Pairing of 42 active electrons in shells of a spherical metal cluster: quasi-spin bounds

Above five frozen levels, the model keeps six levels (2p, 1g, 2d, 1h, 3s, 2f) at ε = 0, 0.7, 2.3, 2.8, 2.9, 4.9 (in model units), with room for Ω = 3, 9, 5, 11, 1, 7 time-reversed pairs. All 42 electrons are paired (seniority 0). With p_j pairs in level j, and S₊ = Σ S_j₊ creating a pair in any state,
H = 1.4 p₂ + 4.6 p₃ + 5.6 p₄ + 5.8 p₅ + 9.8 p₆ − G S₊S₋, G = 0.6.
Bound the lowest energy E in this sector.

Bounds are rounded outwards (lower ones down, upper ones up), and the terms that go into them to the safe side. Gaps come from the printed numbers, unless stated otherwise.

The levels are quasi-spins 3/2, 9/2, 5/2, 11/2, 1/2, 7/2, with S_j₊S_j₋ = p_j(Ω_j − p_j + 1). The Fermi sea p = (3, 9, 5, 4, 0, 0) gives E ≤ 58 − 0.6·(3·1 + 9·1 + 5·1 + 4·8) = 28.6. The total quasi-spin is ≤ 18, so its Casimir gives S₊S₋ ≤ 21·16 = 336 and E ≥ 58 − 0.6·336 = −143.6. The state φ that attains 336 fills each level to 7/12, and has energy (7/12)·171.6 − 201.6 ≤ −101.5.

Pair vibrations (RPA). Close the lowest five levels, with 29 pairs and energy 103. Let b = S_j₋/√Ω_j above and S_j₊/√Ω_j below. Then b†b is at most the number of excitations and [b, b†] ≤ 1, so Bogoliubov's sum of squares for true bosons, if stable, still bounds H from below. Give the bosons the coupling 0.066, and bound the other 0.534 of G by the Casimir. The modes solve
3/z + 9/(z − 1.4) + 5/(z − 4.6) + 11/(z − 5.6) + 1/(z − 5.8) + 7/(9.8 − z) = 1/0.066.
At z = 7.03 the left side is at most 0.43 + 1.60 + 2.06 + 7.70 + 0.82 + 2.53 < 1/0.066, so this chemical potential is stable, and the roots below that are ≤ 0.13, 1.91, 4.8, 5.79 and 7.03. Their shifts from the closed levels give the zero-point energy, and the eight missing pairs count at the chemical potential, so E ≥ 103 − 8·7.03 − (0.13 − 0) − (1.91 − 1.4) − (4.8 − 4.6) − (5.79 − 5.6) − (7.03 − 5.8) − 0.534·336 ≥ −135.0.

Schur complement. The state φ draws 21 of 36 places without replacement, so its energy variance is (21·15/35)·[1174.32/36 − (171.6/36)²] ≤ 89.09. Orthogonal to φ the quasi-spin is ≤ 17, so S₊S₋ ≤ 20·15 and H ≥ 58 − 0.6·300 = −122. The lower root of (−101.5 − E)(−122 − E) = 89.09 gives E ≥ −125.7.

Two-level pieces. Write H as a sum of five pieces, each with one step of the spectrum and a share of G, so that E is at least the sum of their minima. With q pairs above level k, a piece is tridiagonal in q, for two quasi-spins that Perron–Frobenius makes maximal.
k | piece | quasi-spins | q | lowest ≥
1 | 1.4 q − 0.042 S₊S₋ | 3/2, 33/2 | 18 to 21 | 12.13
2 | 3.2 q − 0.222 S₊S₋ | 6, 12 | 9 to 21 | −32.28
3 | 1 q − 0.078 S₊S₋ | 17/2, 19/2 | 4 to 19 | −15.92
4 | 0.2 q − 0.012 S₊S₋ | 14, 4 | 0 to 8 | −3.25
5 | 4 q − 0.246 S₊S₋ | 29/2, 7/2 | 0 to 7 | −68.95
Piece 1 has diagonal (12.978, 14.462, 16.114, 17.934) and off-diagonal −0.042·(√855, √1120, √819). Shifted by −12.13, its pivots are 0.848, 0.553, 0.414, 2.3 > 0.
Piece 5 has diagonal (−46.494, −46.922, −46.366, −44.826, −42.302, −38.794, −34.302, −28.826) and off-diagonal −0.246·(√1323, √2400, √3135, √3456, √3315, √2688, √1575). Shifted by 68.95, its pivots are 22.5, 18.5, 14.7, 11.2, 8.03, 5.17, 3.20, 10 > 0.
Summing all five, E ≥ −108.27.

Barta. No off-diagonal element of H is positive, so E is at least the least local energy Hψ/ψ of any ψ > 0. With the amplitude Π x_j^p_j on each placement of the 21 pairs, Hψ/ψ = Σ 2ε_j p_j − G[21 + (Σ p_j/x_j)(Σ (Ω_j − p_j) x_j)]. For x = 1, 0.947, 0.83, 0.789, 0.78, 0.642, the five lowest of the 2,832 fillings p and the highest are
(3, 9, 0, 1, 1, 7): 92.6 − 0.6·(21 + 25.957·12.04) ≥ −107.52
(3, 9, 5, 3, 1, 0): 58.2 − 0.6·(21 + 23.613·10.806) ≥ −107.50
(3, 9, 4, 4, 1, 0): 59.2 − 0.6·(21 + 23.67474·10.847) ≥ −107.48
(3, 9, 3, 5, 1, 0): 60.2 − 0.6·(21 + 23.738·10.888) ≥ −107.48
(3, 9, 5, 4, 0, 0): 58 − 0.6·(21 + 23.5976·10.797) ≥ −107.47
(0, 4, 5, 11, 1, 0): 96 − 0.6·(21 + 25.472·12.229) ≥ −103.50
So E ≥ −107.52.

The projected BCS state (S₁₊ + 0.94 S₂₊ + 0.81 S₃₊ + 0.77 S₄₊ + 0.77 S₅₊ + 0.63 S₆₊)²¹|0⟩/21! has a squared norm of about 750190, the t²¹ coefficient of (1 + t)³ (1 + 0.8836 t)⁹ (1 + 0.6561 t)⁵ (1 + 0.5929 t)¹¹ (1 + 0.5929 t) (1 + 0.3969 t)⁷. It has ⟨p⟩ ≈ 2.07, 5.96, 2.95, 6.22, 0.565, 3.24 and, from unrounded values, Σ 2ε_j⟨p_j⟩ ≤ 91.7349 and ⟨S₊S₋⟩ ≥ 328.9237, so E ≤ 91.7349 − 0.6·328.9237 ≤ −105.619. Barta's least and greatest local energies Hψ/ψ for a converged ψ > 0 (2,832 components, 50 ms) give −105.622 ≤ E ≤ −105.621, with ⟨p⟩ ≈ 2.07, 5.94, 2.95, 6.23, 0.562, 3.25. That upper bound is a gain of 134.221 on the sea, of which this projected state misses 0.0015%.

The column G = 0.6 gives the gap from each lower bound above to −105.621, as a share of that gain. The other two use their own gains, and retuned, unrounded bounds.
method | G = 0.15 | G = 0.6 | G = 2.4 | time
Casimir | 165% | 28% | 6.3% | <1 ms
bosons | 111% | 22% | 5.0% | 80 ms
Schur | 146% | 15% | 0.14% | <1 ms
two-level pieces | 37% | 2.0% | 0.11% | 0.1 s
Barta | 24% | 1.4% | 0.074% | 40 ms